An off-centre donor in a flat parabolic wire

The confinement has ω_x = 0.25. In effective atomic units and without spin, H = ½p² + 0.03125(x − 0.5)² − 1/r. Enclose E, the lowest level with odd parity under y → −y, in the 2D continuum.

Bounds, including intermediate ones, are rounded outwards (lower ones down, upper ones up). Gaps and percentages come from the printed numbers.

Expanded, H = H₀ − 1/r with H₀ = ½p² + 0.03125x² − 0.03125x + 0.0078125. Its normal modes have Ω = 0.25 along x, and motion along y is free. So its spectrum in the sector starts at E₀ = 0.125.

Dropping the harmonic terms leaves the Coulomb level n = 3/2, so E ≥ −2/9. Giving 0.465p² to the attraction puts its level n = 3/2 at −(2/9)/0.93. Then H₀ − 0.465p² starts at 0.125·√0.07 ≥ 0.0330. Together, E ≥ −0.2060. From above, the trial function r e^(−λr) with n, abs(m) = 3/2, 1 has ⟨H⟩ = 0.5λ² − (2/3)λ + 0.0078125 + (5/128)/λ², and λ = 0.81 gives E ≤ −0.1446.

To prove E ≥ ε, show that H − ε has no negative eigenvalue. For a share t of the kinetic energy, write H − ε = [t(p² + λ²)/2 − 1/r] + W. The bracket is diagonal in the Sturmians, which are Coulomb functions with the common exponent λ and ⟨1/r⟩ = 1. Its entries are tλn − 1, with n = radial nodes + |m| + ½, so only the first few are negative. If W ≥ 0, then W ≥ WP(PWP)⁻¹PW for any projector P (Aronszajn), and with P on a few Sturmians that leaves a finite matrix. For one function φ, with w = ⟨s, Wφ⟩ on each Sturmian s, the determinant changes sign, so that one negative eigenvalue is lifted, if ⟨φ, Wφ⟩ + Σw²/(tλn − 1) < 0. Sturmians left out of a table have w = 0.

Take t = 0.62, λ = 0.9 and ε = −0.175. Then H₀ − 0.31p² starts at 0.125·√0.38 ≥ 0.077055. That is at least ε + tλ²/2 = 0.0761, so W ≥ 0. For the single Sturmian φ with n, abs(m) = 3/2, 1,
  Wφ = [0.513/r − 0.2221875 + 0.03125x² − 0.03125x]φ.
The table has each operator's element between s and φ at λ = 1. By scaling, w is their sum with the weights −0.2221875/0.9 ≈ −0.24688, 0.03125/0.9³ ≈ 0.042867 and −0.03125/0.9² ≈ −0.038580, plus 0.513 for s = φ.
s (n, abs(m)) | overlap | x² | x | w | tλn − 1 | w²/(tλn − 1)
3/2, 1 | 3/2 | 15/8 | 0 | 0.2231 | −0.163 | −0.3054
5/2, 1 | −√3/2 | −15√3/8 | 0 | 0.07459 | 0.395 | 0.01409
5/2, 2 | 0 | 0 | 5√3/4 | −0.08353 | 0.395 | 0.01766
7/2, 1 | 0 | 15√6/16 | 0 | 0.09844 | 0.953 | 0.01017
7/2, 2 | 0 | 0 | −√15/4 | 0.03735 | 0.953 | 0.0015
7/2, 3 | 0 | 21√10/16 | 0 | 0.1779 | 0.953 | 0.03321
9/2, 1 | 0 | −3√10/16 | 0 | −0.02542 | 1.511 | 4.3e-4
9/2, 3 | 0 | −3√70/16 | 0 | −0.06725 | 1.511 | 0.002993
The last column and ⟨φ, Wφ⟩ = 0.2231 add up to −0.0022 < 0. That lifts the bracket's only negative entry, so E ≥ −0.175.

A mixture φ = Σ c·s does better, at t = 0.5, λ = 1 and ε = −0.166. Then H₀ − 0.25p² starts at 0.125·√0.5 ≥ 0.088388. That covers ε + tλ²/2 = 0.084. With ⟨X⟩ for ⟨s, Xφ⟩ at λ = 1,
  w = ⟨s, Wφ⟩ = 0.5·n·c − 0.3261875⟨1⟩ + 0.03125⟨x²⟩ − 0.03125⟨x⟩.
s (n, abs(m)) | c | ⟨1⟩ | ⟨x²⟩ | ⟨x⟩ | w | tλn − 1 | w²/(tλn − 1)
3/2, 1 | 15 | 25.10 | 33.72 | 2.165 | 4.049 | −0.25 | −65.58
5/2, 1 | −3 | −20.49 | −64.86 | −3.750 | 1.024 | 0.25 | 4.194
5/2, 2 | 1 | 2.5000 | 13.125 | 38.933 | −0.3720 | 0.25 | 0.55
7/2, 1 | 0 | 4.2426 | 53.299 | 2.6517 | 0.1988 | 0.75 | 0.053
7/2, 2 | 0 | −1.118 | −17.61 | −23.19 | 0.5391 | 0.75 | 0.39
7/2, 3 | −1 | −3.500 | 66.70 | 4.793 | 1.326 | 0.75 | 2.344
9/2, 1 | 0 | 0 | −17.335 | −0.68465 | −0.5203 | 1.25 | 0.22
9/2, 2 | 0 | 0 | 10.167 | 2.0972 | 0.2522 | 1.25 | 0.051
9/2, 3 | 0 | 1.323 | −23.14 | −1.811 | −1.098 | 1.25 | 0.9645
9/2, 4 | 0 | 0 | 11.53 | −8.419 | 0.6234 | 1.25 | 0.31
11/2, 1 | 0 | 0 | −0.3271 | 0 | −0.01022 | 1.75 | 6.0e-5
11/2, 2 | 0 | 0 | −2.2185 | 0.81009 | −0.09464 | 1.75 | 0.0051
11/2, 3 | 0 | 0 | −6.990 | 0 | −0.2184 | 1.75 | 0.027
11/2, 4 | 0 | 0 | −3.843 | 2.806 | −0.2078 | 1.75 | 0.025
11/2, 5 | 0 | 0 | −24.404 | 0 | −0.7626 | 1.75 | 0.33
13/2, 1 | 0 | 0 | 0.9057 | 0 | 0.02830 | 2.25 | 3.6e-4
13/2, 3 | 0 | 0 | 3.437 | 0 | 0.1074 | 2.25 | 0.0051
13/2, 5 | 0 | 0 | 7.358 | 0 | 0.2299 | 2.25 | 0.023
Here Σ cw = 55.97 and the last column sums to −56.09. Their total is negative, so E ≥ −0.166.

Now P takes all Sturmians with n ≤ N. The upper bound is Rayleigh–Ritz's in the same shells, with its own λ, and both are checked in interval arithmetic.
N | functions | λ | t | lower | upper | gap/binding | seconds, given λ
3/2 | 1 | 0.9 | 0.62 | −0.175 | −0.144 | 0.11 | 0.03
5/2 | 3 | 0.75 | 0.79 | −0.1672 | −0.151 | 0.056 | 0.04
7/2 | 6 | 0.95 | 0.55 | −0.1645 | −0.1609 | 0.013 | 0.03
11/2 | 15 | 0.95 | 0.54 | −0.16307 | −0.16255 | 0.0018 | 0.04
15/2 | 28 | 1.2 | 0.36 | −0.162779 | −0.162717 | 2.2e-4 | 0.04
21/2 | 55 | 1.2 | 0.36 | −0.1627428 | −0.1627393 | 1.2e-5 | 0.02
29/2 | 105 | 1.5 | 0.24 | −0.162740482 | −0.162740411 | 2.5e-7 | 0.06
The binding energy obeys 0.287740411 ≤ E₀ − E ≤ 0.287740482, and relative gaps use its lower end. The earlier lower bounds fall short of the best upper one by 21% (free atom), 15% (shared kinetic energy), 4.3% (one-function projection) and 1.1% (mixture).

Perturbation theory from −2/9 adds 49/512 at first order, and −0.05518 (|m| = 1), −0.01699 (|m| = 2) and −0.06996 (|m| = 3) at second order. Its total, −0.269, is below the best lower bound by 37% of the binding energy.

Keeping only the lowest angular momenta, at N = 21/2 and the same λ, with t searched afresh:
max abs(m) | its weight in ψ at N = 29/2 (uncertified) | lower | upper
1 | 0.9701 | −0.180 | −0.148
2 | 0.0096 | −0.1710 | −0.1530
3 | 0.0186 | −0.1640 | −0.1615
4 | 7.0e-4 | −0.16336 | −0.16204
5 | 8.3e-4 | −0.16288 | −0.16261

The best Ritz function's moments (uncertified), with the first trial's in brackets, are ⟨1/r⟩ ≈ 0.498 (0.540), ⟨x²⟩ ≈ 1.44 (1.91), ⟨y²⟩ ≈ 7.04 (5.72) and ⟨x⟩ ≈ 0.239 (0).

Other levels, bounded the same way:
sector | level | lower | upper | level − E ≥ | ≤
even in y | 1 | −1.98647 | −1.98645 | −1.82373 | −1.82370

Varying the offset, which leaves E₀ the same:
offset | binding at least | at most
0.05 | 0.29180 | 0.29181
0.3 | 0.29036 | 0.29037
0.5 | 0.28774 | 0.28775
0.65 | 0.28493 | 0.28494